Smearing bounds for an electron gas in two bands

Point charges Z fill space on a rigid background of charge density −3/(4πr_s³), with Coulomb forces, in Hartree units. We bound the ground-state energy per particle, ε, at r_s = 0.5, 1, 15 and 50.

Species | Fixed share | Z | Principal masses | Statistics
A | 0.3 | 1 | 1, 1, 2 | Fermi, four flavours
B | 0.7 | 1 | 4, 4, 8 | Fermi, eight flavours

Bounds are rounded outwards (lower ones down, upper ones up), and each species' trial energy is rounded up. Gaps come from the printed numbers.

Following Lieb and Narnhofer, smear each charge over a radius R, with a share Q(y) of it within yR. By Newton's theorem that lowers the repulsion, and with the self-energies Z²α/R added the electrostatic energy is positive. Here α = (1 + ∫₀¹Q²/y² dy)/2. The background costs ZβR²/(2r_s³) more, with β = ∫₀¹y² dQ. The best R = r_s∛(Zα/β) bounds the potential energy by −cZ^(5/3)/r_s, where c = (3/2)∛(α²β).

(a) The density ∝ (1 + y)(1 − y³)/y has Q = (15/14)y² + (5/7)y³ − (3/7)y⁵ − (5/14)y⁶, so Q²/y² = (225/196)y² + (75/49)y³ + (25/49)y⁴ − (45/49)y⁵ − (135/98)y⁶ − (25/49)y⁷ + (9/49)y⁸ + (15/49)y⁹ + (25/196)y¹⁰. Then 2α = 1 + 75/196 + 75/196 + 5/49 − 15/98 − 135/686 − 25/392 + 1/49 + 3/98 + 25/2156 = 45769/30184, and β = 15/28 + 3/7 − 15/49 − 15/56 = 153/392. So ∛(α/β) = 1.248 and c ≤ 0.9115.

(b) The density ∝ y³(1 + 3y)(1 − y⁶) has Q = (182/307)y⁶ + (468/307)y⁷ − (91/307)y¹² − (252/307)y¹³, so Q²/y² = (33124/94249)y¹⁰ + (170352/94249)y¹¹ + (219024/94249)y¹² − (33124/94249)y¹⁶ − (176904/94249)y¹⁷ − (235872/94249)y¹⁸ + (8281/94249)y²² + (45864/94249)y²³ + (63504/94249)y²⁴. Then 2α = 1 + 33124/1036739 + 14196/94249 + 16848/94249 − 33124/1602233 − 9828/94249 − 235872/1790731 + 8281/2167727 + 1911/94249 + 63504/2356225 = 222530418201/192548350775, and β = 273/614 + 364/307 − 78/307 − 1092/1535 = 2041/3070. So ∛(α/β) = 0.9543 and c ≤ 0.9083.

(c) The density ∝ (1 − y³)/y has Q = (5/3)y² − (2/3)y⁵, so Q²/y² = (25/9)y² − (20/9)y⁵ + (4/9)y⁸. Then 2α = 1 + 25/27 − 10/27 + 4/81 = 130/81, and β = 5/6 − 10/21 = 5/14. So ∛(α/β) = 1.310 and c ≤ 0.9191.

The uniform ball has α = β = 3/5 and c = 9/10, the best of these. Ideal Fermi seas, with the masses' geometric mean, bound the kinetic energy by (0.3 × 0.24759 + 0.7 × 0.068596)/r_s² = 0.12229/r_s². From above, fermions take the best of a Fermi sea, a polarized one and a polarized determinant of Gaussians on a bcc lattice. The species are either mixed but independent, or apart in neutral domains, and the table has each one's energy per particle.

r_s | 0.5 | 1 | 15 | 50
ε ≥, (a) | −1.334 | −0.7893 | −0.06023 | −0.01819
ε ≥, (b) | −1.328 | −0.7861 | −0.06001 | −0.01812
ε ≥, (c) | −1.350 | −0.7969 | −0.06073 | −0.01834
ε ≥, uniform balls | −1.311 | −0.7778 | −0.05946 | −0.01796
A mixed | 0.509 (sea) | 0.0067 (sea) | −0.02705 (crystal) | −0.00987 (crystal)
B mixed | −0.232 (sea) | −0.2327 (polarized) | −0.04315 (crystal) | −0.01428 (crystal)
ε ≤, mixed | −0.009 | −0.1608 | −0.03832 | −0.01295
A apart | 1.491 (sea) | 0.1927 (sea) | −0.03623 (crystal) | −0.01404 (crystal)
B apart | −0.223 (sea) | −0.2231 (polarized) | −0.04792 (crystal) | −0.01598 (crystal)
ε ≤, apart | 0.292 | −0.0983 | −0.04441 | −0.01539
best gap/(0.9/r_s) | 72% | 69% | 25% | 14%